Casimir inequalities for a spin-(3/2, ½) Heisenberg strip with two sites, three triangles and one pentagon per cell

Each cell n ∈ ℤ has spins aₙ and bₙ of lengths 3/2 and ½ (ħ = 1), and

H = Σₙ [aₙ·bₙ + aₙ·aₙ₊₁ + aₙ·bₙ₊₁ + bₙ·aₙ₊₁ + bₙ·bₙ₊₂].

Bound the ground-state energy per cell, e, in exact rationals by adding angular momenta.

Bounds and percentage ranges are rounded outwards (lower ends down, upper ends up), but a fraction's decimal after ≈ is rounded to the nearest. The gap and percentages come from the printed bounds.

Averaged over n, let x = ⟨aₙ·bₙ⟩, y = ⟨aₙ·aₙ₊₁⟩, z = ⟨aₙ·bₙ₊₁ + bₙ·aₙ₊₁⟩/2 and u = ⟨bₙ·bₙ₊₂⟩, so that e = x + y + 2z + u. A block here is two groups of spins, with one coupling inside each and one between them. The pairs in a group of total length A add up to [A(A + 1) − Σs(s + 1)]/2, and groups of lengths A ≥ B have a scalar product in [−B(A + 1), AB]. A block's lowest level, averaged over its images under the lattice's symmetries, is a linear inequality on the means, and a linear program combines these.

Single bonds give x ≥ −5/4, y ≥ −15/4, z ≥ −5/4 and u ≥ −3/4, so e ≥ −5/4 − 15/4 − 5/2 − 3/4 = −33/4 = −8.25.

Blocks of three spins:
- (a₁ + b₁ + a₂)² ≥ 3/4 (spin ½ or more) puts its three pairs' sum at or above (3/4 − 2×15/4 − 3/4)/2, so x + y + z ≥ −15/4 (the last optimum had −25/4).
- b₂·(a₁ + a₃) ≥ −½×(3 + 1), so z ≥ −1 (was −5/4).
- With b₁ + b₃ of length 0 or 1, 2 a₂·(b₁ + b₃) + 5 b₁·b₃ is at least 0 − 15/4 = −15/4 or −5 + 5/4 = −15/4, so 4z + 5u ≥ −15/4 (was −35/4).
Then e = (x + y + z) + (1/5)z + (1/5)(4z + 5u) ≥ −15/4 − 1/5 − 3/4 = −47/10 = −4.7. An optimal point is x = 0, y = −11/4, z = −1, u = 1/20.

Blocks of four spins:
- With a₂ + b₂ of length 1 or 2, (a₁ + a₃)·(a₂ + b₂) + 2 a₂·b₂ is at least −4 − 5/2 = −13/2 or −8 + 3/2 = −13/2, so x + y + z ≥ −13/4 (was −15/4).
Then e = (x + y + z) + (1/5)z + (1/5)(4z + 5u) ≥ −13/4 − 1/5 − 3/4 = −21/5 = −4.2. An optimal point is x = −1/6, y = −25/12, z = −1, u = 1/20. Such blocks of five or six gain nothing in x, y, z and u alone.

Bring in the uncoupled p = ⟨bₙ·bₙ₊₁⟩, q = ⟨aₙ·bₙ₊₂ + bₙ·aₙ₊₂⟩/2 and r = ⟨aₙ·aₙ₊₂⟩, which must cancel in the end:
- With a₁ + b₁ + b₂ + a₃ + b₃ of length ½, 3/2, 5/2, 7/2 or 9/2, 7 a₂·(a₁ + b₁ + b₂ + a₃ + b₃) + 3 (a₁·b₁ + a₁·b₂ + a₁·a₃ + a₁·b₃ + b₁·b₂ + b₁·a₃ + b₁·b₃ + b₂·a₃ + b₂·b₃ + a₃·b₃) is at least −89/4, −141/4, −153/4, −153/4 or −141/4, so 13x + 14y + 20z + 3u + 6p + 6q + 3r ≥ −153/4.
- With b₁ + b₃ and b₂ + a₃ of lengths (0, 1), (0, 2), (1, 1) or (1, 2), −2 (b₁ + b₃)·(b₂ + a₃) + 2 b₁·b₃ + b₂·a₃ is at least 0 − 3/2 − 5/4 = −11/4, 0 − 3/2 + 3/4 = −3/4, −2 + 1/2 − 5/4 = −11/4 or −4 + 1/2 + 3/4 = −11/4, so −2x + z + 2u − 4p − 2q ≥ −11/4.
- With b₁ + b₃ of length 0 or 1, −2 a₃·(b₁ + b₃) + 3 b₁·b₃ is at least 0 − 9/4 = −9/4 or −3 + 3/4 = −9/4, so −2x + 3u − 2q ≥ −9/4.
- With a₁ + b₁ of length 1 or 2, −4 a₃·(a₁ + b₁) + 3 a₁·b₁ is at least −6 − 15/4 = −39/4 or −12 + 9/4 = −39/4, so 3x − 4q − 4r ≥ −39/4.
- With b₂ + a₃ of length 1 or 2, −4 b₁·(b₂ + a₃) + b₂·a₃ is at least −2 − 5/4 = −13/4 or −4 + 3/4 = −13/4, so z − 4p − 4q ≥ −13/4.
- With b₁ + b₃ of length 0 or 1, −2 b₂·(b₁ + b₃) + b₁·b₃ is at least 0 − 3/4 = −3/4 or −1 + 1/4 = −3/4, so u − 4p ≥ −3/4.
Then e = (1/14)(13x + 14y + 20z + 3u + 6p + 6q + 3r) + (89/2912)(−2x + z + 2u − 4p − 2q) + (41/2912)(−2x + 3u − 2q) + (3/56)(3x − 4q − 4r) + (53/416)(4z + 5u) + (1/32)(z − 4p − 4q) + (33/728)(u − 4p) ≥ −153/56 − 979/11648 − 369/11648 − 117/224 − 795/1664 − 13/128 − 99/2912 = −725/182 ≈ −3.9835. An optimal point is x = −1/52, y = −240/91, z = −25/52, u = −19/52, p = 5/52, q = 31/52, r = 95/52.

All two-group blocks of up to six among nine consecutive spins (ordered a₁, b₁, a₂, …), with 13 unknowns, give e ≥ −3.9228 from 12 inequalities, a separate certificate that is not printed. The uncoupled p, q and r were picked with hindsight, by trying subsets of the means in this program's certificate.

From above, take products of blocks in which two groups at full length are coupled to their least total spin. The projection theorem gives the moments, and a bond between blocks has their product. Periods of 1, 2, 3 and 4 cells were searched.
- Single spins, repeated every two cells: point a₁, b₁ up and a₂, b₂ down. Then x = 3/4, y = −9/4, z = −3/4 and u = 1/4, so e ≤ −11/4 = −2.75.
- Pairs, repeated every four cells: couple a₁ with b₂ to total spin 1, pointing up, so that ⟨a₁·b₂⟩ = −5/4, ⟨aᶻ₁⟩ = 5/4 and ⟨bᶻ₂⟩ = −1/4; likewise a₄ with b₃, pointing down; point b₁, a₃ up and a₂, b₄ down. Then x = (2×5/8 + 2×3/8)/4 = 1/2, y = (−2×15/8 − 9/4 − 25/16)/4 = −121/64, z = (−2×3/4 − 2×3/8 − 2×5/4 − 2×5/8)/8 = −3/4 and u = 1/8, so e ≤ −177/64 ≈ −2.7656.
- Up to four spins, repeated every four cells: couple a₁ + a₃ (spin 3) with b₂ to total spin 5/2, pointing up, so that, for example, ⟨a₁·b₂⟩ = −1, ⟨aᶻ₁⟩ = 10/7 and ⟨bᶻ₂⟩ = −5/14; likewise a₂ + a₄ with b₃, pointing down; point b₁ up and b₄ down. Then x = (2×5/7 + 2×25/49)/4 = 30/49, y = −100/49, z = (−4×5/7 − 4×1)/8 = −6/7 and u = 5/28, so e ≤ −83/28 ≈ −2.9643.

Numerically, weighted clusters of 9 spins certify e ≥ −3.787 (0.8 s for the best cluster tried), and a matrix-product state of bond dimension 32 certifies e ≤ −3.585 (1 s). The gap between the rational bounds −3.9228 (from all two-group blocks) and −83/28 is 0.959, about 27% of |e| ≈ 3.585. By the numerical bounds, the rational lower bound's own error is 14 to 36% of that gap.

The matrix-product state has x = 0.5652, y = −2.5117, z = −0.8957, u = 0.1523, p = −0.0805, q = 0.5323 and r = 1.8544 (uncertified). Its excess over −725/182, which includes its own error, is the sum of each inequality's slack times its multiplier:

inequality | slack | multiplier | product
13x + 14y + 20z + 3u + 6p + 6q + 3r ≥ −153/4 | 1.2507 | 1/14 | 0.0893
−2x + z + 2u − 4p − 2q ≥ −11/4 | 0.2859 | 89/2912 | 0.0087
−2x + 3u − 2q ≥ −9/4 | 0.5119 | 41/2912 | 0.0072
3x − 4q − 4r ≥ −39/4 | 1.8988 | 3/56 | 0.1017
4z + 5u ≥ −15/4 | 0.9287 | 53/416 | 0.1183
z − 4p − 4q ≥ −13/4 | 0.5471 | 1/32 | 0.0171
u − 4p ≥ −3/4 | 1.2243 | 33/728 | 0.0555

These products, from the rounded means, add up to 0.3978.

With coupling J on the u bonds, e = x + y + 2z + Ju. Keep to coupled pairs. Other blocks then matter too:
- b₃·(b₁ + b₅) ≥ −½×(1 + 1), so u ≥ −1/2.

J | optimal x, y, z, u | e ≥
0 to 5/4 | −1/6, −25/12, −1, 1/20 | −17/4 + (1/20)J
5/4 to 4 | −3/4, −35/16, −5/16, −1/2 | −57/16 − (1/2)J